Lower bounds from smaller clusters, for charges (−1, −1, −1, +4) of masses (5, 5, 2, 1) in a plane

Four point charges move in a continuous plane, with H = Σ pᵢ²/2mᵢ + Σᵢ<ⱼ qᵢqⱼ/rᵢⱼ and ħ = 1. Particles 1 to 4 have charges −1, −1, −1, +4 and masses 5, 5, 2, 1. E is the bottom of the spectrum, at zero total momentum, with identical particles symmetric in space. Labels such as 14 name groups of particles. Bound E by splitting H.

Bounds are rounded outwards (lower ones down, upper ones up). Gaps, and percentages of them, come from the printed numbers.

If H is split into pieces, E is at least the sum of their ground energies. An attraction −g/r with kinetic energy νk²/2, where the momentum k is conjugate to the separation, has the ground energy −2g²/ν. An isolated pair has ν = 1/mᵢ + 1/mⱼ:
attracting pairs | g | ν | energy alone
14, 24 | 4 | 1.2 | −80/3
34 | 4 | 1.5 | −64/3

Drop the repulsions (12, 13, 23) and divide each particle's kinetic energy equally among its attractions. Rounded down, the pairs get ν₁₄ = ν₂₄ = 8/15; ν₃₄ = 5/6, so E ≥ −2[2 × 16/(8/15) + 16/(5/6)] = −158.40. Better, particle 4 gives 0.43 to 14, 0.43 to 24 and 0.14 to 34. Then ν₁₄ = ν₂₄ = 0.63; ν₃₄ = 0.64, and E ≥ −2[2 × 16/0.63 + 16/0.64] ≥ −151.59.

At zero total momentum p₁ can be eliminated, and any combination Σcₙpₙ with cⱼ − cᵢ = 1 (and c₁ = 0) is conjugate to the separation of i and j. A semidefinite program picks
k₁₄ = 0.483p₂ + 0.498p₃ + p₄, ν₁₄ = 0.857
k₂₄ = −0.483p₂ + 0.015p₃ + 0.517p₄, ν₂₄ = 0.857
k₃₄ = −0.676p₃ + 0.324p₄, ν₃₄ = 1.066
To three decimals, Σνk² is 0.4p₂² + 0.7p₃² + 1.198p₄² + 0.4p₂·p₃ + 0.4p₂·p₄ + 0.4p₃·p₄, and twice the kinetic energy is 0.4p₂² + 0.7p₃² + 1.2p₄² + 0.4p₂·p₃ + 0.4p₂·p₄ + 0.4p₃·p₄. Unrounded, the latter minus the former is positive semidefinite. So E ≥ −2[2 × 16/0.857 + 16/1.066] ≥ −104.70.

A triple can also keep part of a repulsion. Each takes a positive part of the kinetic form, which fixes its three ν (rounded here, with their shares of the isolated values; the rest of each is spent in triples that lack that pair). Its energy is at least inf (hφ)/φ for its Hamiltonian h and any φ > 0 (Barta). Here log φ is a polynomial of 255 terms in compactified distances, and Bernstein expansions verify the infimum. With optimized shares:
124: potential −2.64/r₁₄ − 2.64/r₂₄ + 1/r₁₂, with ν₁₄ = 0.7537 (63%), ν₂₄ = 0.7537 (63%), ν₁₂ = 0.2016 (50%). Its pair 14 alone would have −18.49, and the triple is above −33.649.
134 (and likewise 234): potential −1.36/r₁₄ − 2/r₃₄ + 1/r₁₃, with ν₁₄ = 0.3580 (30%), ν₃₄ = 0.6470 (43%), ν₁₃ = 0.2102 (30%). Its pair 34 alone would have −12.36, and the triple is above −17.260.
So E ≥ −33.649 − 2 × 17.260 ≥ −68.17.

From above, 200 correlated Gaussians give E ≤ −64.95, in ball arithmetic. Relative to that energy:
pieces | E ≥ | gap | seconds
pairs, equal shares | −158.40 | 144% | –
pairs, tuned shares | −151.59 | 133% | –
pairs, mixed momenta | −104.70 | 61% | 0.01
triples | −68.17 | 5.0% | 80
Thus −68.17 ≤ E ≤ −64.95, from the row for triples. Triples close 92% of the gap that pairs leave.

The rest is uncertified. The triples' own trial energies add up to −67.54, so up to about 20% of their gap comes from bounding them, and the rest from the splitting. With the repulsions dropped, the best triples would give about −100. In the Gaussian state the repulsion is 10.4 (12) and 15.9 (13, 23), or 66% of the pairs' gap of 39.75. Each triple's mean in that state exceeds its bound. The last column is the loss, relative to |E|, of the best splitting without that triple and its copies.
triple | mean | excess, over all copies | loss without it
124 | −32.661 | 0.988 | 20%
134 (×2) | −16.149 | 2.222 | 30%

The relaxations' optimal ⟨1/r⟩, beside the Gaussian state's:
pairs | coupling | pairs' optimum | triples' optimum | Gaussians
12 | +1 | dropped | 10 | 10.4
13, 23 | +1 | dropped | 7.3 | 7.93
14, 24 | −4 | 18.7 | 15 | 14.3
34 | −4 | 15.0 | 11 | 10.4